Ground-state bootstrap of a circuit of four Josephson junctions on three islands

Superconducting islands 1, 2 and 3 and the ground, 0, are joined by the junctions 1–2, 2–0 (area 2), 2–3 (area 0.75, flux phase π) and 3–0 (area 0.5). A junction of the default area, 1, has capacitance C and Josephson energy 6, in units of e²/2C. A further capacitance C joins each of 1–0, 2–0 and 3–0. H = 4nᵀc⁻¹n + V, where c is the capacitance matrix in units of C, nⱼ = −i ∂/∂φⱼ counts Cooper pairs, with no cut-off, and
  V = −12 cos φ₂ − 3 cos φ₃ − 6 cos(φ₁ − φ₂) + 4.5 cos(φ₂ − φ₃).
Bound the ground energy E₀ on both sides.

Bounds, including derived ones, are rounded outwards (lower ones down, upper ones up). Gaps and growth factors come from the printed numbers.

Here c = [2, −1, 0; −1, 4.75, −0.75; 0, −0.75, 2.25], so the charging energy is (81n₁² + 36n₁n₂ + 12n₁n₃ + 36n₂² + 24n₂n₃ + 68n₃²)/36. The ground state is invariant under (φ₁, φ₂, φ₃) → (−φ₁, −φ₂, −φ₃). For an angle θ, write i[H, θ] = 2κm with [θ, m] = i, and V′ = i[m, V]. The stationarity of m sin tθ is the recursion 2κt⟨m cos tθ m⟩ = ⟨V′ sin tθ⟩ − ½κt³⟨cos tθ⟩. For instance, at t = 1:
  θ = φ₁ − φ₂: κ = 2.25, m = (21n₁ − 6n₂ − 2n₃)/27, V′ = (−24 sin φ₂ − 2 sin φ₃ + 54 sin(φ₁ − φ₂) + 6 sin(φ₂ − φ₃))/9
    ⟨m cos θ m⟩ = (216 + 96⟨cos φ₁⟩ − 24⟨cos(φ₁ − φ₃)⟩ − 81⟨cos(φ₁ − φ₂)⟩ + 8⟨cos(φ₁ − φ₂ + φ₃)⟩ − 8⟨cos(φ₁ − φ₂ − φ₃)⟩ − 96⟨cos(φ₁ − 2φ₂)⟩ − 216⟨cos(2φ₁ − 2φ₂)⟩ + 24⟨cos(φ₁ − 2φ₂ + φ₃)⟩)/324
  θ = φ₂: κ = 1, m = (3n₁ + 6n₂ + 2n₃)/6, V′ = 12 sin φ₂ + sin φ₃ − 3 sin(φ₁ − φ₂) − 3 sin(φ₂ − φ₃)
    ⟨m cos θ m⟩ = 3 + 0.75⟨cos φ₁⟩ − 0.25⟨cos φ₂⟩ − 0.75⟨cos φ₃⟩ − 3⟨cos 2φ₂⟩ − 0.25⟨cos(φ₂ + φ₃)⟩ + 0.25⟨cos(φ₂ − φ₃)⟩ − 0.75⟨cos(φ₁ − 2φ₂)⟩ + 0.75⟨cos(2φ₂ − φ₃)⟩

For a real periodic F, H is the local energy ε = (H exp F)/exp F plus a positive form in the operators ∂ⱼ − ∂ⱼF. Take
  F = 1.9 cos φ₂ + 0.2 cos φ₃ + 0.9 cos(φ₁ − φ₂) − 0.6 cos(φ₂ − φ₃)
  ∂₁F = −0.9 sin(φ₁ − φ₂)
  ∂₂F = −1.9 sin φ₂ + 0.9 sin(φ₁ − φ₂) + 0.6 sin(φ₂ − φ₃)
  ∂₃F = −0.2 sin φ₃ − 0.6 sin(φ₂ − φ₃)
  ε = (−22709 − 6156 cos φ₁ − 71376 cos φ₂ − 13408 cos φ₃ + 1296 cos(φ₁ − φ₃) − 28620 cos(φ₁ − φ₂) + 12996 cos 2φ₂ + 912 cos(φ₂ + φ₃) + 21888 cos(φ₂ − φ₃) + 272 cos 2φ₃ − 216 cos(φ₁ − φ₂ + φ₃) + 216 cos(φ₁ − φ₂ − φ₃) + 6156 cos(φ₁ − 2φ₂) − 5472 cos(2φ₂ − φ₃) − 1344 cos(φ₂ − 2φ₃) + 6561 cos(2φ₁ − 2φ₂) − 1296 cos(φ₁ − 2φ₂ + φ₃) + 2880 cos(2φ₂ − 2φ₃))/7200
A sum of squares proves ε ≥ −15, so E₀ ≥ −15.

At level L, an operator O combines products of up to L of V's exponentials, and of up to L − 1 with one nⱼ. Every state has ⟨O†O⟩ ≥ 0, and the ground state is stationary and has ⟨O†[H, O]⟩ ≥ 0 too. The least and greatest ⟨H⟩ that they allow bound E₀, by exactly checked semidefinite duals. The gap is from the lower bound to the best trial energy, relative to the zero-point energy, E₀ − min V ≈ 5.64.

L | operators | lower, from ⟨O†O⟩ alone | lower | upper | gap | seconds
1 | 12 | −14.44 | −14.29 | none | 0.077 | 0.06
2 | 62 | −13.894 | −13.8621 | −12.75 | 0.0011 | 4

Trial states give E₀ ≤ −13.02 (a product state) and E₀ ≤ −13.8559 (all |nⱼ| ≤ 9). With constraints left out at level 2:

restriction | lower | distance from the best trial energy grows by
only multiples of one term's angle | −13.8643 | ×1.4
no product of two exponentials | −13.911 | ×8.9
no new operator uses φ₁ − φ₂ | −14.05 | ×31
no new operator uses φ₂ − φ₃ | −13.881 | ×4.0
no new operator uses φ₃ | −13.867 | ×1.8

The constraints bound other means too. The last two columns are uncertified.

mean of | certified at level 2, with ⟨H⟩ ≤ the trial energy | an optimum of ⟨O†O⟩ ≥ 0 at level 1 | product state
cos(φ₁ − φ₂) | [0.7822, 0.7882] | 0.79 | 0.71
cos φ₂ | [0.8865, 0.8877] | 0.88 | 0.92
cos(φ₂ − φ₃) | [−0.571, −0.512] | −0.57 | −0.43
cos φ₃ | [−0.479, −0.421] | −0.42 | −0.47
n₁² | [0.521, 0.540] | 0.42 | 0.48
n₁n₂ | [−0.399, −0.385] | −0.30 | 0 within 10⁻⁴
n₃² | [0.157, 0.203] | 0.14 | 0.12

The mean of −3 cos φ₃ is provably positive, so that term is frustrated. O = 0.8 sin φ₂ − sin φ₃ + 0.2 sin(φ₁ − φ₂) + 0.6 sin(φ₂ − φ₃) has zero mean, ⟨O[H, O]⟩ ≤ 2.742 and ⟨O²⟩ ≥ 1.463, so E₁ − E₀ ≤ 1.875 (diagonalization gives 1.702). With a flux phase of 0 on junction 2–3 instead, level 2 and a trial state put E₀ in [−18.1045, −18.0965], lower by at least 4.23. The harmonic approximation min V + ½Σω, with min V ≈ −19.5 and ω ≈ 1.00, 4.47, 6.22, gives −13.655, which is provably too high.